Laser alignment of nitrobenzene at 2 GW/cm²

Treat nitrobenzene (SMILES O=[N+]([O-])c1ccccc1), with the dihedral O–N–C–C near 0°, as a rigid rotor with polarizabilities 17.21, 14.29 and 7.14 Å³ along its principal axes of inertia a, b and c (B3LYP/def2-SVPD), in a linearly polarized, nonresonant laser. With no angular momentum about the polarization, a state is a function of the polarization's direction n = (x, y, z) in that frame. In GHz, with L = −i n×∇ on the unit sphere, rounded rotational constants, a coupling of 0.3163 per Å³·GW/cm² and an isotropic shift dropped,

H = 3.97 L_x² + 1.28 L_y² + 0.968 L_z² − 6.37x² − 4.52y².

Ignoring nuclear spin, bound the ground level E, the distance δ to the lowest level that is odd under n → −n, and the alignment ⟨x²⟩. All claims are about this model, not about experiment.

Bounds, including derived ones, are rounded outwards (lower ones down, upper ones up). Percentages come from the printed numbers.

Write X = x², Y = y² and Z = z², so that X + Y + Z = 1. Since ‖(iL_x − w·yz)ψ‖² ≥ 0, L_x² ≥ w(Z − Y) − w²YZ for any real w, and cyclically for the other axes. The choices w = (−0.38, 1.32, −0.94) give

3.97 L_x² ≥ −1.5086(Z − Y) − 0.573268YZ,
1.28 L_y² ≥ 1.6896(X − Z) − 2.230272ZX,
0.968 L_z² ≥ −0.90992(Y − X) − 0.8553248XY,

so H ≥ U ≈ −3.7705X − 3.9213Y − 3.1982Z − 0.5733YZ − 2.2303ZX − 0.8553XY. A quadratic on a triangle is lowest at a corner, or at a stationary point of an edge or of the inside. The corners give −3.7705, −3.9213 and −3.1982, and the stationary points −4.0786 at (0.628, 0, 0.372), −4.0664 at (0.412, 0.588, 0) and −4.0875 at (0.521, 0.245, 0.234). Hence E ≥ −4.088, where the potential alone gives −6.37.

The table shows what each square is worth, with the other w's optimized again. If the w's add to zero, U is the local energy of the exponential of a quadratic form, as in Barta's method. Slack is the distance to the best upper bound below, −3.9169284, relative to the zero-point energy 2.45.

choice | bound | slack
all three free | −4.088 | 7.0%
sum zero: (−0.38, 1.32, −0.94) | −4.088 | 7.0%
without 3.97 L_x² | −4.446 | 22%
without 1.28 L_y² | −4.604 | 28%
without 0.968 L_z² | −4.411 | 20%

Here the third free parameter gains almost nothing over Barta's form.

From above, a constant has energy −10.89/3, so E ≤ −3.630, too high by 12% of the zero-point energy. To converge, keep the spherical harmonics of one parity up to degree J (Ritz's upper bound), and among the rest replace the potential by −6.37. That lowers H and leaves only degree J + 2 coupled, while higher degrees lie above 0.968(J + 4)(J + 5) − 6.37.

J (even, odd) | E | odd level | δ | time
0, 1 | [−4.04, −3.63] | [−2.62, −2.47] | [1.01, 1.57] | 8 ms
2, 3 | [−3.9172, −3.9146] | [−2.59165, −2.59123] | [1.3229, 1.3260] | 10 ms
4, 5 | [−3.9169317, −3.9169284] | [−2.59161705, −2.59161676] | [1.32531, 1.32532] | 10 ms

This passes the three squares at J = 0. Without the laser δ would be 2.248, so it is now 0.59 of that. E is concave in the coefficient 6.37 of −x², with slope −⟨x²⟩. It is at least −3.8901 at 6.31 and −3.94389 at 6.43, and at most −3.91692 midway. So (−3.8901 + 3.91692)/0.06 ≤ ⟨x²⟩ ≤ (−3.91692 + 3.94389)/0.06, and the a axis of nitrobenzene has 0.4470 ≤ ⟨x²⟩ ≤ 0.4495. The last Ritz state has means (0.448, 0.297, 0.254) for (X, Y, Z), uncertified.

Gaps and ratios use the printed bounds unless stated. Intermediate decimals and uncertified values are each rounded from full precision.